Ising model on the breathing kagome lattice, with J₁, J₂, J₃, Y and h

The infinite breathing kagome lattice has sites (0,0), (2,0), (0,2), repeated with periods (5,0) and (0,5), with metric R² = x² + xy + y². Each site has a spin σ = ±1, and H = Σ J σᵢσⱼ + Σ Y σᵢσⱼσₖσₗ − Σ h σᵢ, counting each pair once, with couplings labelled by symmetry class. Y acts on every image of the 4-site cluster (−3,0), (0,0), (2,0), (0,2) (2 per site).

class | R² | example | pairs per site
1 | 4 | (0,0) to (2,0) | 1
2 | 9 | (−3,0) to (0,0) | 1
3 | 19 | (−3,0) to (0,2) | 2

Bound the ground-state energy per site, E₀, for (J₁, J₂, J₃, Y, h) = (3, −1, 2, 1, 1), (4, 2, −1, 1, 1) and (3, −1, 1, −1, 2).

With spatial averages M = ⟨σ⟩, C = ⟨σᵢσⱼ⟩ and U = ⟨σᵢσⱼσₖσₗ⟩, the energy per site is E = J₁C₁ + J₂C₂ + 2J₃C₃ + 2YU − hM. An inequality that holds in every state of a small cluster can be averaged over all the cluster's symmetry images. That makes it a linear constraint on these moments in any configuration, periodic or not. Below, a, b, c, … are the values on a cluster's sites, in order, and brackets give the classes of their pairs. Each step adds a constraint that the last optimum violates, and minimizes E again. The steps were picked from a wider search, with the final certificate known.

For (3, −1, 2, 1, 1), E = −M + 3C₁ − C₂ + 4C₃ + 2U. Term by term, E ≥ −11 at the moments (M, C₁, C₂, C₃, U) = (1, −1, 1, −1, −1).
On the pair a (−3,0), b (0,2) [in class 3], L₁ = ⟨(1−a)(1−b)⟩ = 1 − 2M + C₃ ≥ 0. It was −2 at the last optimum; now linear programming gives E ≥ −10 at (0, −1, 1, −1, −1).
On the equilateral triangle a (5,0), b (0,2), c (2,5) [all pairs in class 3], ⟨(a+b+c)²⟩ = 3 + 6C₃ ≥ 1, as the sum is odd, so L₂ = 1 + 3C₃ ≥ 0. It was −2; now E ≥ −23/3 at (1/3, −1, 1, −1/3, −1).
On (0,0), (2,0) [in class 1], L₃ = ⟨(1−a)(1−b)⟩ = 1 − 2M + C₁ ≥ 0. It was −2/3; now E ≥ −22/3 at (0, −1, 1, −1/3, −1).
On (0,0), (2,0), (0,2) [all pairs in class 1], (a+b+c)² ≥ 1 gives L₄ = 1 + 3C₁ ≥ 0. It was −2; now E ≥ −17/3 at (1/3, −1/3, 1, −1/3, −1).
On a (−3,0), b (0,0), c (2,0), d (0,2), add these lines, whose means follow the arrows:
  bc → C₁
  ad → C₃
  abcd → U
Over 2⁴ states the least sum is −1, so L₅ = 1 + C₁ + C₃ + U ≥ 0. It was −2/3; now E ≥ −13/3 at (1/3, −1/3, 1, −1/3, −1/3).
The certificate is E + 13/3 = (1/2)L₁ + (1/2)L₂ + (1/3)L₄ + 2L₅ + (1 − C₂), in which no term is negative. From above, a search of periodic cells suggests σ = −1 only where x − y ≡ 0 mod 3 (9-site cell). Per cell 6 of 9, 0 of 9 and 12 of 18 pairs are antiparallel, which matches the optimum, so E₀ = −13/3.
Relative to the ordering energy (a uniformly random configuration’s energy minus this one’s), 13/3, the gap went 154%, 131%, 77%, 69%, 31%, 0, and dropping one constraint reopens it to 23% (L₂), 7.7% (L₄) or 31% (L₅). Dropping just L₁ costs nothing. For general couplings the multipliers are h/2 on L₁, (4J₃ − 4Y − h)/6 on L₂, (J₁ − 2Y)/3 on L₄, 2Y on L₅ and −J₂ on (1 − C₂). Varying J₃ alone, the proof holds for J₃ ≥ 5/4.

For (4, 2, −1, 1, 1), E = −M + 4C₁ + 2C₂ − 2C₃ + 2U. With L₁ to L₅, E ≥ −23/3 at (1/3, −1/3, −1, 1, −1).
On (−3,0), (0,0) [in class 2], L₆ = ⟨(1−a)(1−b)⟩ = 1 − 2M + C₂ ≥ 0. It was −2/3; now E ≥ −22/3 at (0, −1/3, −1, 1, −1).
On (0,−3), (−3,0), (0,0) [all pairs in class 2], (a+b+c)² ≥ 1 gives L₇ = 1 + 3C₂ ≥ 0. It was −2; now E ≥ −19/3 at (1/3, −1/3, −1/3, 1, −1).
On the sites of L₅, add:
  −bc → −C₁
  −ad → −C₃
  abcd → U
Over 2⁴ states the least sum is −1, so L₈ = 1 − C₁ − C₃ + U ≥ 0. It was −2/3; now E ≥ −5 at (1/3, −1/3, −1/3, 1, −1/3).
The certificate is E + 5 = (1/2)L₃ + (11/6)L₄ + (2/3)L₇ + 2L₈. Take σ = −1 only where x − y ≡ 0, 7, 8 mod 15 (9-site cell). Per cell 6 of 9, 6 of 9 and 0 of 18 pairs are antiparallel, which matches the optimum, so E₀ = −5.
Relative to the ordering energy, 5, the gap went 53%, 47%, 27%, 0, and dropping one constraint reopens it to 73% (L₄), 20% (L₇) or 27% (L₈). Dropping just L₃ costs nothing. The simpler choice of σ = −1 only where y ≡ 2 mod 5 (3-site cell) has moments (1/3, −1/3, −1/3, −1/3, −1/3), so the certificate's nonzero term is L₈ = 4/3, and it lies 2·(4/3) = 8/3 above the lower bound.

For (3, −1, 1, −1, 2), E = −2M + 3C₁ − C₂ + 2C₃ − 2U. With L₁ to L₈, E ≥ −16/3 at (1/3, −1/3, 1, −1/3, 1).
On the sites of L₅, add:
  cd → C₁
  −ab → −C₂
  −abcd → −U
Over 2⁴ states the least sum is −1, so L₉ = 1 + C₁ − C₂ − U ≥ 0. It was −4/3; now E ≥ −4 at (1/3, −1/3, −1/3, −1/3, 1).
On the sites of L₅, add:
  −(a + b + c + d) → −4M
  bc + bd + cd → 3C₁
  −abcd → −U
Over 2⁴ states the least sum is −2, so L₁₀ = 2 − 4M + 3C₁ − U ≥ 0. It was −4/3; now E ≥ −10/3 at (0, −1/3, −1/3, −1/3, 1).
On a (0,−3), b (−3,0), c (0,0), d (2,0), e (0,2), add:
  ab → C₂
  −(acde + bcde) → −2U
Over 2⁵ states the least sum is −1, so L₁₁ = 1 + C₂ − 2U ≥ 0. It was −4/3; now E ≥ −28/9 at (1/9, −1/3, 1/9, −1/3, 5/9).
The certificate is E + 28/9 = (2/3)L₂ + (1/9)L₄ + (7/6)L₉ + (1/2)L₁₀ + (1/6)L₁₁. Take σ = −1 only at (−3,−5), (0,−5), (5,−5), (7,−5), (0,0), (7,0), (−5,2), (0,2), (5,2), (−5,5), (7,5), (0,7), with periods (15,0), (0,15) (27-site cell). Per cell 18 of 27, 12 of 27 and 36 of 54 pairs are antiparallel, which matches the optimum, so E₀ = −28/9.
Relative to the ordering energy, 28/9, the gap went 71%, 29%, 7.1%, 0, and dropping one constraint reopens it to 36% (L₂), 7.1% (L₄), 50% (L₉), 14% (L₁₀) or 7.1% (L₁₁). As C₂ = 1/9 + (2/9)L₄ − (2/3)L₉ + (1/3)L₁₁, any configuration within ε of E₀ has 1/9 − (4/7)ε ≤ C₂ ≤ 1/9 + 2ε.

The searches whose results were kept took 0.6 s.